Slowest relaxation of exchange of quanta between equally spaced levels

N particles react by
A + C ⇌ 2B, k = 4 forward, 1 back
A + D ⇌ B + C, k = 4 forward, 2 back
B + D ⇌ 2C, k = 2 forward, 4 back
at rates k·nn′/N, or k·n(n − 1)/N for like reactants. Bound the master equation's least nonzero decay rate Δ, over all compositions, as N → ∞.

All bounds are rounded outwards (lower ones down, upper ones up).

Write dp/dt = −Hp/N. Detailed balance holds at A:B:C:D = 1:2:1:1, so H is similar to a sum of positive terms hᵢⱼ, one for each pair of particles. It conserves n(B) + 2n(C) + 3n(D). Two particles: H = [[4,−2], [−4,2]] on AC,BB; H = [[4,−2], [−4,2]] on AD,BC; H = [[2,−8], [−2,8]] on BD,CC; and H = 0 on any other pair. So a pair term has norm 10.

Upper bounds. The fractions obey a′ = −4ac − 4ad + b² + 2bc, b′ = 8ac + 4ad − 2b² − 2bc − 2bd + 4c², c′ = −4ac + 4ad + b² − 2bc + 4bd − 8c², d′ = −4ad + 2bc − 2bd + 4c². Near an equilibrium, linear observables are eigenfunctions up to an error of order 1/√N, so each nonzero eigenvalue x of the linearized dynamics is at least Δ. Among the species present, its matrix is minus the Jacobian. For absent species it is instead minus the rate matrix of one such particle in that background, which counts as lost when a reaction leaves two of them. A search for equilibria with low x gave these examples. By composition A:B:C:D,
1:0:0:0 has [[0,0,0,0], [0,0,0,0], [0,0,4,0], [0,0,0,4]], x²(x − 4)² = 0, so Δ ≤ 4.
0:0:0:1 has [[4,0,0,0], [0,2,0,0], [0,0,0,0], [0,0,0,0]], x²(x − 2)(x − 4) = 0, so Δ ≤ 2.
64:32:4:1 has [[20,−72,192,256], [−36,138,−480,−192], [12,−60,384,−384], [4,−6,−96,320]]/101, x²(10201x² − 87062x + 164136) = 0, so Δ ≤ 2.812.
1:2:1:1 has [[8,−6,0,4], [−12,12,−12,0], [0,−6,24,−12], [4,0,−12,8]]/5, x²(25x² − 260x + 624) = 0, so Δ ≤ (26 − 2√13)/5 ≤ 3.758.
1:4:4:8 has [[48,−16,−4,4], [−64,40,−32,4], [−16,−32,76,−20], [32,8,−40,12]]/17, x²(289x² − 2992x + 7504) = 0, so Δ ≤ (88 − 4√15)/17 ≤ 4.266.

Lower bounds. H² sums products of pair terms that coincide (≥ 0), share one particle (T) or are disjoint (R ≥ 0). If T + tR ≥ κH for n particles and some fixed t, averaging over the n-subsets of N particles gives T + tR(n − 3)/(N − 3) ≥ κH(N − 2)/(n − 2). For large N the left side is at most H², so Δ ≥ κ/(n − 2). For n = 3, κ is the least generalized eigenvalue away from the zero mode. On the classes of connected states on which H acts:
AAC,ABB: H = [[8,−2], [−8,2]], T = [[32,−8], [−32,8]], κ = 4
AAD,ABC,BBB: H = [[8,−2,0], [−8,6,−6], [0,−4,6]], T = [[32,−16,12], [−64,40,−36], [32,−24,24]], κ² − 8κ + 8 = 0, κ = 4 − 2√2
ABD,ACC,BBC: H = [[6,−8,−4], [−2,16,−2], [−4,−8,6]], T = [[24,−64,−8], [−16,160,−24], [−8,−96,32]], 5κ² − 68κ + 176 = 0, κ = (34 − 2√69)/5
ACD,BBD,BCC: H = [[8,−2,−4], [−4,6,−8], [−4,−4,12]], T = [[40,0,−40], [0,24,−48], [−40,−24,88]], 5κ² − 54κ + 120 = 0, κ = (27 − √129)/5
ADD,BCD,CCC: H = [[8,−2,0], [−8,4,−24], [0,−2,24]], T = [[32,−12,48], [−48,48,−432], [16,−36,384]], κ² − 20κ + 60 = 0, κ = 10 − 2√10
BDD,CCD: H = [[4,−8], [−4,8]], T = [[8,−16], [−8,16]], κ = 2
So Δ ≥ 1.17.
For n = 4, t = 1, κ is the least generalized eigenvalue away from the zero mode. On the classes of connected states on which H acts:
AAAC,AABB: H = [[12,−2], [−12,2]], T + R = [[96,−16], [−96,16]], κ = 8
AAAD,AABC,ABBB: H = [[12,−2,0], [−12,10,−6], [0,−8,6]], T + R = [[96,−32,12], [−192,112,−60], [96,−80,48]], (κ − 4)(κ − 12) = 0, κ = 4
AABD,AACC,ABBC,BBBB: H = [[10,−8,−4,0], [−2,24,−2,0], [−8,−16,10,−12], [0,0,−4,12]], T + R = [[80,−128,−40,48], [−32,448,−48,24], [−80,−384,152,−192], [32,64,−64,120]], 7κ³ − 254κ² + 2664κ − 7296 = 0, κ = 4.278
AACD,ABBD,ABCC,BBBC: H = [[16,−2,−4,0], [−8,10,−8,−6], [−8,−4,20,−6], [0,−4,−8,12]], T + R = [[208,−24,−104,36], [−96,96,−80,−48], [−208,−40,360,−132], [96,−32,−176,144]], 7κ³ − 264κ² + 3044κ − 11008 = 0, κ = 7.823
AADD,ABCD,ACCC,BBBD,BBCC: H = [[16,−2,0,0,0], [−16,12,−24,−6,−8], [0,−2,36,0,−2], [0,−4,0,12,−8], [0,−4,−12,−6,18]], T + R = [[192,−44,48,12,16], [−352,200,−816,−60,−96], [32,−68,1056,24,−80], [64,−40,192,120,−128], [64,−48,−480,−96,288]], 5κ⁴ − 323κ³ + 7044κ² − 61780κ + 181760 = 0, κ = 6.186
ABDD,ACCD,BBCD,BCCC: H = [[12,−8,−4,0], [−4,20,−2,−6], [−8,−8,10,−24], [0,−4,−4,30]], T + R = [[120,−144,−48,144], [−72,320,−8,−216], [−96,−32,168,−672], [48,−144,−112,744]], 31κ³ − 1502κ² + 21648κ − 93216 = 0, κ = 8.082
ACDD,BBDD,BCCD,CCCC: H = [[12,−2,−4,0], [−4,10,−8,0], [−8,−8,14,−48], [0,0,−2,48]], T + R = [[112,0,−64,192], [0,80,−96,384], [−128,−96,264,−2496], [16,16,−104,1920]], 7κ³ − 410κ² + 5592κ − 21184 = 0, κ = 6.717
ADDD,BCDD,CCCD: H = [[12,−2,0], [−12,6,−24], [0,−4,24]], T + R = [[96,−24,48], [−144,104,−480], [48,−80,432]], κ² − 26κ + 136 = 0, κ = 13 − √33
BDDD,CCDD: H = [[6,−8], [−6,8]], T + R = [[24,−32], [−24,32]], κ = 4
So Δ ≥ 2.

Lower bounds on Δ as n grows. Knabe's version uses only the n-particle gap ε and the pair term's norm, and the other columns are κ/(n − 2):
n | largest matrix | gap ε of H ≥ | Knabe (ε − 10)/(n − 2) | t = 0 | t = 1 | t = 100 | seconds
3 | 3 | 7.171 | none | 1.17 | 1.17 | 1.17 | 0.05
4 | 5 | 10 | none | 2 | 2 | 2 | 0.08
5 | 6 | 12.67 | 0.89 | 2 | 2 | 2 | 0.09
7 | 10 | 18.23 | 1.646 | 2 | 2 | 2 | 0.1
10 | 18 | 26 | 2 | 2 | 2 | 2 | 0.2
15 | 36 | 36 | 2 | 2 | 2 | 2 | 0.7
25 | 91 | 56 | 2 | 2 | 2 | 2 | 7

So Δ = 2 exactly. A worst state (uncertified) at n = 25, t = 100 has mean composition ≈0:3:1:96%, against 0:0:0:100% for the best equilibrium above.